A Delsarte–Yudin test of the axes through an eigenspace embedding of the point graph of a generalized quadrangle of order (4, 8) as a ground state of 1/(r² + 1) on ℝP⁴³

N = 165 undirected axes in ℝ⁴⁴ act as classical particles. Two at an angle θ have the distance r = sin θ. The energy E sums 1/(r² + 1) over all 13530 pairs, and E₀ is its minimum. The candidate is the axes through the vertices of the point graph of a generalized quadrangle of order (4, 8), which is distance-regular with intersection array {36, 32; 1, 9}, projected on the eigenspace −9 of its adjacency matrix and normalized.

Bounds are rounded outwards (lower ones down, upper ones up). Unlike other decimals, differences from a bound (also as percentages) use its printed value.

A vertex has 36, 128 others at graph distances 1, 2. The eigenvalue equation for the inner products t_i at distance i reads 36t₁ = −9, 1 + 3t₁ + 32t₂ = −9t₁, so they are −1/4, 1/16. Their squares sum to 15/4 over all vertices, which confirms the dimension 165/(15/4) = 44. For axes these inner products are squared.

With t = cos²θ, a pair has f(t) = 1/(2 − t). The zonal polynomials of ℝP⁴³ are P₁ = (44t − 1)/43, P₂ = (736t² − 92t + 1)/645, P₃ = (8320t³ − 2400t² + 144t − 1)/6063, … Decimals are calculated from unrounded values, and then rounded.
t | partners n | f | P₁ | P₂ | P₃
1/256 | 128 | 256/511 | −53/2752 | 89/88064 | −7.8117×10⁻⁵
1/16 | 36 | 16/31 | 7/172 | −1/344 | 7/64672
So E/N = ½ Σ n f = 655072/15841. The candidate's structure factors S_k = 1 + Σ n P_k are S₁ = 0, S₂ = 705/688, S₃ = 0.99390, so it's a 1-design. Any configuration's S_k are sums of squares, and for h = Σ c_k P_k,
2E/N = 165c₀ − h(1) + Σ n (f − h) + Σ_(k≥1) c_k S_k.
A bound needs h ≤ f and c₁, c₂, … ≥ 0.

Interpolating f at its own 1/256, 1/256, 1/16, 1/16 gives Newton coefficients 256/511, 65536/261121, 0.12953777, 0.066858204, and h = 0.5058772 + 0.26079429 P₁ + 0.12630329 P₂ + 0.048721309 P₃. It proves E₀/N ≥ 41.26402, and misses the candidate by (c₂S₂ + c₃S₃)/2 ≈ 0.0889.

With S₁ = 0 the 164 partners have the mean t = 11/656, so Jensen's inequality suggests a tangent nearby. At t = 1/50, f = 50/99 and f′ = 2500/9801, so the tangent is h = 18175/35937 + (26875/107811) P₁. The slack f − h = (2500/9801)(t − 1/50)²/(2 − t) is nonnegative on [0, 1). Hence E₀/N ≥ (165c₀ − h(1))/2 = (165 × 18175/35937 − 7400/9801)/2, and
41.34654 ≤ E₀/N ≤ 41.35295.

These bounds differ by 0.00641, which is 5.0% of the 0.129 saved over random positions. Of the slack, 33.1% comes from t = 1/256 and 66.9% from t = 1/16.